Two-dimensional H₂⁺ at a bond length of 0.4: a moment bootstrap for the energy, and which identities to add

An electron moves in the xz plane around two fixed nuclei on the z axis: A, of charge 1, at z = −0.2, and B, of charge 1, at z = 0.2. Its distances are a from A and b from B. E is the ground-state energy. In atomic units, without the constant Coulomb energy between A and B,
  H = −∇²/2 + V, with V = −1/a − 1/b.
A large variational calculation gives E ≈ −5.25365 (computed), and the continuum starts at 0. The task is to prove a lower bound without a basis set.

The configurations are |a − b| ≤ 0.4 ≤ a + b. Let c = (a² + b² − 0.16)/(2ab), the cosine of the angle between the directions to A and B. The lowest state is unique and has no nodes, so it is a function of a and b that is symmetric in a and b. With Δ = ∇²,
  |∇a|² = 1, |∇b|² = 1, ∇a·∇b = c, Δa = 1/a, Δb = 1/b.

Let ψ be the lowest state, ⟨X⟩ the mean of X with weight |ψ|², and g = ∇ ln ψ. For any function f, ⟨f(H − E)⟩ = 0, which after integrating by parts reads
  ⟨f|g|²/2 + f(V − E) − Δf/4⟩ = 0.
For any vector field Y, integrating by parts gives
  ⟨Y·g + div Y/2⟩ = 0,
where div(h∇v) = ∇h·∇v + hΔv. Here Y and ∇f must stay bounded near the charges, have no jumps, and grow at most like a power, so that no boundary term is left. The bootstrap keeps a few of these identities, forgets that they come from a wave function, and allows any probability distribution of the configuration and of g that satisfies them. The bound is the lowest energy of any allowed distribution. An identity that this distribution already satisfies can't improve it alone. One that it violates may not either, if other distributions tie with it. To prove a bound, add the identities with multipliers, so that f and Y become sums. Completing the square in g gives
  ⟨f(V − E) − Δf/4 + div Y/2 − |Y|²/(2f)⟩ ≤ 0, provided that f ≥ 0.
So if the function in these brackets is nowhere negative with E₀ in place of E, then (E − E₀)⟨f⟩ ≥ 0, and E ≥ E₀. “Proved” means that this was verified rigorously for all configurations by Bernstein subdivision. Proved bounds are rounded down, and the gaps and their percentages come from the bounds and E as printed. Limits are for ε → 0⁺, and a vanishing probability can still add to a mean that is large there. The distributions are rounded, so they meet even the kept identities only to within about 3% of their terms.

Each round scans a list of 16 simple identities for single additions, taking each f with its matching Y. It also looks for groups, by adding all the identities up to some degree and, if they gain, dropping the least useful in turn. It sets aside additions that gain too little, are numerically doubtful, or would bring more than 6 new identities or 17 in all. Of the rest it keeps the one with the largest estimate of ln(old gap/new gap)/(n + 1), even if another has a better bound. Here n is the number of identities added, and the gap is to the computed E. Any other additions shown are picked afterwards, and only if their bounds are worse and don't nearly tie. The tests on the distributions also come afterwards, and play no part in the choice.

Start with (1) and (2):
  (1) f = 1: ⟨|g|²⟩/2 − ⟨1/a⟩ − ⟨1/b⟩ − E = 0.
  (2) Y = ∇a + ∇b: ⟨∇a·g⟩ + ⟨∇b·g⟩ + ⟨1/a⟩/2 + ⟨1/b⟩/2 = 0.
With f = 1 and Y = 2∇a + 2∇b, E ≥ −8 is proved, which leaves a gap of 2.7 to the computed E.
The allowed distribution with the lowest energy is about this one (computed), which no wave function has:
  probability 1 at a = 0.9, b = 0.5 (on the axis, on the side of B), with g = −2∇a − 2∇b
  probability 13ε at a = 0.4 + ε, b = ε (at B), with g = −2∇a − 2∇b

Round 1. Some of the candidate identities, tested on this distribution with E = −8:
  (3) f = a + b: ⟨(a + b)|g|²⟩/2 − ⟨1/a⟩/4 − ⟨1/b⟩/4 − 2 − ⟨a/b⟩ − ⟨b/a⟩ − E⟨a + b⟩ = 0.
    Here the left side is 11.2 − 0.3 − 3.8 − 2.0 − 7.0 − 0.6 + 11.2 ≈ 8.7.
  (4) Y = a∇b + b∇a: ⟨b∇a·g⟩ + ⟨a∇b·g⟩ + ⟨a/b⟩/2 + ⟨b/a⟩/2 + ⟨c⟩ = 0.
    Here the left side is −2.00 − 3.60 + 3.50 + 0.28 + 1.00 ≈ −0.82.
  (5) f = a³ + b³: ⟨(a³ + b³)|g|²⟩/2 − 9⟨a⟩/4 − 9⟨b⟩/4 − ⟨a³/b⟩ − ⟨a²⟩ − ⟨b³/a⟩ − ⟨b²⟩ − E⟨a³ + b³⟩ = 0.
    Here the left side is 6.83 − 2.03 − 1.13 − 2.29 − 0.81 − 0.14 − 0.25 + 6.83 ≈ 7.01.
  (6) Y = a³∇b + b³∇a: ⟨b³∇a·g⟩ + ⟨a³∇b·g⟩ + ⟨a³/b⟩/2 + ⟨b³/a⟩/2 + 3⟨a²c⟩/2 + 3⟨b²c⟩/2 = 0.
    Here the left side is −0.50 − 2.92 + 1.15 + 0.07 + 1.22 + 0.38 ≈ −0.60.
  (7) Y = a³∇a + b³∇b: ⟨a³∇a·g⟩ + ⟨b³∇b·g⟩ + 2⟨a²⟩ + 2⟨b²⟩ = 0.
    Here the left side is −2.92 − 0.50 + 1.62 + 0.50 ≈ −1.30.
  (8) f = ab: ⟨ab|g|²⟩/2 − ⟨a/b⟩/4 − ⟨b/a⟩/4 − ⟨a⟩ − ⟨b⟩ − ⟨c⟩/2 − E⟨ab⟩ = 0.
    Here the left side is 3.60 − 1.75 − 0.14 − 0.90 − 0.50 − 0.50 + 3.60 ≈ 3.41.
  (9) Y = ab∇a + ab∇b: ⟨ab∇a·g⟩ + ⟨ab∇b·g⟩ + ⟨a⟩ + ⟨b⟩ + ⟨ac⟩/2 + ⟨bc⟩/2 = 0.
    Here the left side is −1.80 − 1.80 + 0.90 + 0.50 + 0.45 + 0.25 ≈ −1.50.
  (10) f = a² + b²: ⟨(a² + b²)|g|²⟩/2 − 2 − ⟨a²/b⟩ − ⟨a⟩ − ⟨b²/a⟩ − ⟨b⟩ − E⟨a² + b²⟩ = 0.
    Here the left side is 8.48 − 2.00 − 3.70 − 0.90 − 0.28 − 0.50 + 8.48 ≈ 9.58.
  (11) Y = a²∇b + b²∇a: ⟨b²∇a·g⟩ + ⟨a²∇b·g⟩ + ⟨a²/b⟩/2 + ⟨b²/a⟩/2 + ⟨ac⟩ + ⟨bc⟩ = 0.
    Here the left side is −1.00 − 3.24 + 1.85 + 0.14 + 0.90 + 0.50 ≈ −0.85.
  (12) Y = a²∇a + b²∇b: ⟨a²∇a·g⟩ + ⟨b²∇b·g⟩ + 3⟨a⟩/2 + 3⟨b⟩/2 = 0.
    Here the left side is −3.24 − 1.00 + 1.35 + 0.75 ≈ −2.14.
Adding identities to those kept so far would give (computed):
  (3) and (4): E ≥ −5.57
  (5), (6) and (7): E ≥ −6.51
  (8) and (9): no gain (meaning under about 1% of what is left to gain)
  (10), (11) and (12): E ≥ −5.78
Keep (3) and (4). Leaving one of them out would give, for example (computed):
  (3) alone: no gain
With f = 1 + 1.35a + 1.35b and Y = (2.06 + 4.5b)∇a + (2.06 + 4.5a)∇b, E ≥ −5.58 is proved, which leaves a gap of 0.33.
The allowed distribution with the lowest energy is about this one (computed), which no wave function has:
  probability 0.7 at a = 0.541, b = 0.141 (on the axis, on the side of B), with g = −1.4∇a − 2.34∇b
  probability 0.3 at a = 0.31, b = 0.09 (between A and B, on the side of B), with g = −1.6∇a − 2.24∇b
  probability 0.086ε at a = 1/ε + 0.4, b = 1/ε (far away, on the axis, on the side of B), with g = −1.67∇a − 1.67∇b

Round 2. Some of the candidate identities, tested on this distribution with E = −5.58:
  (8) as above.
    Here the left side tends to +∞.
  (9) as above.
    Here the left side tends to −∞.
  (13) Y = a∇a + b∇b: ⟨a∇a·g⟩ + ⟨b∇b·g⟩ + 2 = 0.
    Here the left side is −1.64 − 0.67 + 2.00 ≈ −0.31.
Adding identities to those kept so far would give (computed):
  (8) and (9): E ≥ −5.54
  (13): E ≥ −5.42
Keep (13). With f = 1 + 0.365a + 0.365b and Y = (1.67 − a + 2.2b)∇a + (1.67 + 2.2a − b)∇b, E ≥ −5.424 is proved, which leaves a gap of 0.17.
The allowed distribution with the lowest energy is about this one (computed), which no wave function has:
  probability 1 at a = 0.438, b = 0.141 (on the side of B), with g = −1.27∇a − 2.06∇b
  probability 0.11ε at a = 1/ε + 0.4, b = 1/ε (far away, on the axis, on the side of B), with g = −1.64∇a − 1.64∇b

Round 3. Some of the candidate identities, tested on this distribution with E = −5.424:
  (8) as above.
    Here the left side tends to +∞.
  (9) as above.
    Here the left side tends to −∞.
Adding identities to those kept so far would give (computed):
  (8) and (9): E ≥ −5.322
Keep (8) and (9). Leaving one of them out would give, for example (computed):
  (8) alone: E ≥ −5.325
With f = 1 − 0.042a − 0.042b + 0.07ab and Y = (1.427 − 1.2a + 1.4b − 0.1ab)∇a + (1.427 + 1.4a − 1.2b − 0.1ab)∇b, E ≥ −5.324 is proved, which leaves a gap of 0.070.
The allowed distribution with the lowest energy is about this one (computed), which no wave function has:
  probability 0.68 at a = 0.404, b = 0.111 (on the side of B), with g = −1.11∇a − 1.89∇b
  probability 0.32 at a = 0.93, b = 0.53 (on the axis, on the side of B), with g = −1.03∇a − 2.1∇b

Round 4. Some of the candidate identities, tested on this distribution with E = −5.324:
  (5) as above.
    Here the left side is 1.62 − 1.29 − 0.55 − 0.89 − 0.39 − 0.05 − 0.10 + 1.87 ≈ 0.22.
  (6) as above.
    Here the left side is −0.150 − 0.899 + 0.445 + 0.027 + 0.444 + 0.137 ≈ 0.004.
  (14) f = a²b + ab²: ⟨(a²b + ab²)|g|²⟩/2 − ⟨a²/b⟩/4 − ⟨a⟩ − ⟨b²/a⟩/4 − ⟨b⟩ − ⟨a²⟩ − 2⟨ab⟩ − ⟨ac⟩ − ⟨b²⟩ − ⟨bc⟩ − E⟨a²b + ab²⟩ = 0.
    Here the left side is 1.17 − 0.38 − 0.57 − 0.03 − 0.25 − 0.39 − 0.38 − 0.35 − 0.10 − 0.18 + 1.31 ≈ −0.15.
  (15) Y = a²b∇b + ab²∇a: ⟨ab²∇a·g⟩ + ⟨a²b∇b·g⟩ + ⟨a²⟩ + ⟨b²⟩ + 2⟨abc⟩ = 0.
    Here the left side is −0.267 − 0.485 + 0.388 + 0.098 + 0.326 ≈ 0.060.
  (16) Y = a²b∇a + ab²∇b: ⟨a²b∇a·g⟩ + ⟨ab²∇b·g⟩ + 3⟨ab⟩ + ⟨a²c⟩/2 + ⟨b²c⟩/2 = 0.
    Here the left side is −0.477 − 0.269 + 0.565 + 0.148 + 0.046 ≈ 0.013.
  (7) as above.
    Here the left side is −0.870 − 0.151 + 0.776 + 0.197 ≈ −0.048.
  (11) as above.
    Here the left side is −0.29 − 1.10 + 0.76 + 0.06 + 0.35 + 0.18 ≈ −0.04.
  (10) as above.
    Here the left side is 2.13 − 2.00 − 1.52 − 0.57 − 0.12 − 0.25 + 2.59 ≈ 0.26.
  (12) as above.
    Here the left side is −1.03 − 0.30 + 0.86 + 0.37 ≈ −0.10.
Adding identities to those kept so far would give (computed):
  (14), (15) and (16): E ≥ −5.277
  (5), (6) and (7): E ≥ −5.274
  (11): E ≥ −5.318
  (10), (11) and (12): E ≥ −5.276
Keep (5), (6) and (7). Leaving one of them out would give, for example (computed):
  (5) and (6) alone: E ≥ −5.295
  (5) and (7) alone: E ≥ −5.277
With f = 1 + 0.197a + 0.197b − 0.85ab + 0.265a³ + 0.265b³ and Y = (1.536 − 0.92a + 1.46b − 1.2ab + 0.76a³ + 0.1b³)∇a + (1.536 + 1.46a − 0.92b − 1.2ab + 0.1a³ + 0.76b³)∇b, E ≥ −5.274 is proved, which leaves a gap of 0.020.
The allowed distribution with the lowest energy is about this one (computed), which no wave function has:
  probability 0.49 at a = 0.356, b = 0.135 (on the side of B), with g = −1.29∇a − 1.76∇b
  probability 0.21 at a = 0.67, b = 0.67 (in the midplane), with g = −1.55∇a − 1.55∇b
  probability 0.16 at a = 0.9, b = 0.5 (on the axis, on the side of B), with g = −1.31∇a − 1.8∇b
  probability 0.14 at a = 0.464, b = 0.064 (on the axis, on the side of B), with g = −1.12∇a − 1.93∇b
  probability 0.011ε³ at a = 1/ε + 0.4, b = 1/ε (far away, on the axis, on the side of B), with g = −1.62∇a − 1.62∇b

Round 5. Some of the candidate identities, tested on this distribution with E = −5.274:
  (14) as above.
    Here the left side is 1.19 − 0.33 − 0.52 − 0.05 − 0.30 − 0.32 − 0.39 − 0.30 − 0.14 − 0.19 + 1.39 ≈ 0.04.
  (15) as above.
    Here the left side is −0.330 − 0.434 + 0.316 + 0.144 + 0.300 ≈ −0.004.
  (16) as above.
    Here the left side is −0.430 − 0.332 + 0.582 + 0.114 + 0.058 ≈ −0.008.
  (10) as above.
    Here the left side is 1.93 − 2.00 − 1.33 − 0.52 − 0.21 − 0.30 + 2.43 ≈ 0.00.
  (12) as above.
    Here the left side is −0.824 − 0.406 + 0.786 + 0.444 ≈ 0.000.
  (11) as above.
    Here the left side is −0.401 − 0.858 + 0.665 + 0.106 + 0.297 + 0.194 ≈ 0.003.
Adding identities to those kept so far would give (computed):
  (14), (15) and (16): E ≥ −5.2705
  (11): E ≥ −5.2728
  (16): E ≥ −5.2732
  (10), (12), (14) and (15): E ≥ −5.2668
  (10), (11) and (12): E ≥ −5.2723
Keep (10), (12), (14) and (15). Leaving one of them out would give, for example (computed):
  (10), (12) and (14) alone: E ≥ −5.2716
  (10), (12) and (15) alone: E ≥ −5.2705
With f = 1 + 0.4866a + 0.4866b − 0.47a² − 1.145ab − 0.47b² + 0.128a³ + 0.56a²b + 0.56ab² + 0.128b³ and Y = (1.6512 − 0.86a + 1.772b − 1.1a² − 1.5ab + 0.9a³ + 2ab² − 0.67b³)∇a + (1.6512 + 1.772a − 0.86b − 1.5ab − 1.1b² − 0.67a³ + 2a²b + 0.9b³)∇b, E ≥ −5.2673 is proved, which leaves a gap of 0.014.
One more round was tried, but did not end in a better proved bound.

With 14 identities, the gap is 0.50% of the first one, and 0.26% of the binding energy.